Coupled CH₃ and CD₃ tops in 2,4-dimethylfuran

In 2,4-dimethylfuran (SMILES Cc1coc(C)c1), top 1 is a CH₃ on C and top 2 a CD₃ on C, with top 1 nearer to the O atom. Let φᵢ be top i's angle from the potential's minimum, right-handed about the bond that points out to it. With pᵢ = −i∂/∂φᵢ, yᵢ = 1 − cos 3φᵢ and sᵢ = sin 3φᵢ, the model on the torus is, in cm⁻¹,

H = 5.52p₁² + 2.9p₂² − 0.48p₁p₂ + 181y₁ + 180y₂ − 2y₁y₂ + 2s₁s₂.

The potential was fitted to MP2/def2-TZVP energies of relaxed structures (rms error 8 cm⁻¹), and the kinetic terms come from the moments of inertia; the rounded numbers define H. Each pᵢ is conserved modulo 3. Let E(σ₁,σ₂) be the lowest level with pᵢ ≡ σᵢ, and bound E(0,0), E(1,0), E(0,1), E(1,1) and E(1,−1) well enough to order them. All claims are about this model, not about experiment.

Bounds, including derived ones and the separated tops' levels, are rounded outwards (lower ones down, upper ones up), unless marked ≈. The percentage comes from the printed numbers.

First separate the tops, using −0.48p₁p₂ ≥ −0.24(p₁² + p₂²), −2y₁y₂ ≥ −(y₁² + y₂²) and 2s₁s₂ ≥ −(s₁² + s₂²), with y² = 2y − s². Then H ≥ h₁ + h₂, with h₁ = 5.28p₁² + 179y₁ and h₂ = 2.66p₂² + 178y₂. Plane waves with a bounded tail give their two lowest levels from below: h₁ has 62.075 and 179.498 for σ = 0, and 62.091 and 178.965 for σ = ±1; h₂ has 44.608 and 130.471 for σ = 0, and 44.608 and 130.462 for σ = ±1. The sum of the two tops' lowest levels bounds a sector's lowest level. The smaller sum with one top excited, β, bounds its next level.

sector | separable bound | β
(0,0) | 106.683 | 192.546
(1,0) | 106.699 | 192.562
(0,1) | 106.683 | 192.537
(1,1) | 106.699 | 192.553
(1,−1) | 106.699 | 192.553

Against the upper bound E(0,0) ≤ 110.426568 found below, this is 3.74 too low (3.4% of E(0,0), in 400 ms), whereas the product state closest to the last Ritz vector below gives E(0,0) ≤ 110.489, 0.062 higher. Switching on one coupling at a time (uncertified), −0.48p₁p₂ moves the level by −0.046 and leaves a slack of 3.2; −2y₁y₂ moves the level by −0.050 and leaves a slack of 0.096; 2s₁s₂ moves the level by −0.0011 and leaves a slack of 0.50.

In waves with pᵢ = σᵢ + 3kᵢ, the diagonal is the kinetic energy plus 359, and the elements for a step in (p₁, p₂) are −89.5 for ±(3, 0), −89 for ±(0, 3) and −1 for ±(3, 3). Keep |kᵢ| ≤ M. The Ritz vector's mean and variance, evaluated exactly, go into Temple's inequality with β. In the table it first beats the separable bound at M = 3, where it is 110.5139 − 48.470/(192.546 − 110.5139) ≈ 109.923 for E(0,0). Differences between sectors are taken before the levels' bounds are rounded.

M | E(0,0) | E(1,0) − E(0,0) | E(0,1) − E(0,0) | E(1,1) − E(1,−1) | time
1 | [8, 141] | [−141, 135] | [−137, 135] | [−150, 151] | 9 ms
2 | [101, 113] | [−12, 12] | [−12, 12] | [−14, 14] | 20 ms
3 | [109.92, 110.52] | [−0.7, 0.7] | [−0.8, 0.7] | [−1.0, 1.0] | 30 ms
4 | [110.412, 110.429] | [0.002, 0.035] | [−0.027, 0.018] | [−0.030, 0.030] | 50 ms
5 | [110.42638, 110.42659] | [0.01933, 0.01975] | [−0.00015, 0.00052] | [−0.00048, 0.00048] | 80 ms
6 | [110.426566, 110.426568] | [0.019547, 0.019551] | [0.0002896, 0.0002951] | [−4.2×10⁻⁶, 4.0×10⁻⁶] | 100 ms
7 | [110.426567, 110.426568] | [0.019548, 0.019549] | [0.00029344, 0.00029348] | [−1.58×10⁻⁷, −1.18×10⁻⁷] | 200 ms
8 | [110.426567, 110.426568] | [0.019548, 0.019549] | [0.00029346, 0.00029347] | [−1.3780×10⁻⁷, −1.3767×10⁻⁷] | 200 ms
9 | [110.426567, 110.426568] | [0.019548, 0.019549] | [0.00029346, 0.00029347] | [−1.3774×10⁻⁷, −1.3773×10⁻⁷] | 300 ms

The sign of E(1,0) − E(0,0) is fixed at M = 4, the sign of E(0,1) − E(0,0) is fixed at M = 6 and the sign of E(1,1) − E(1,−1) is fixed at M = 7. The last row's bounds also put E(1,0) − E(0,1) in [0.019255, 0.019256] and E(1,1) − E(1,0) in [0.00029333, 0.00029334], so the order in 2,4-dimethylfuran is E(0,0) < E(0,1) < E(1,0) < E(1,1) < E(1,−1). The splitting E(1,0) − E(0,0) is 586.03 to 586.07 MHz. For independent tops the splittings would add; here the mean of E(1,±1) departs from that by an amount in [−6.26×10⁻⁸, −6.25×10⁻⁸]. Alone, and uncertified, −0.48p₁p₂ would make E(1,1) − E(1,−1) equal to −1.3×10⁻⁷, and 2s₁s₂ to −1.4×10⁻¹³.

Gaps and ratios use the printed bounds unless stated. Intermediate decimals and uncertified values are each rounded from full precision. The conclusions use the row M = 9.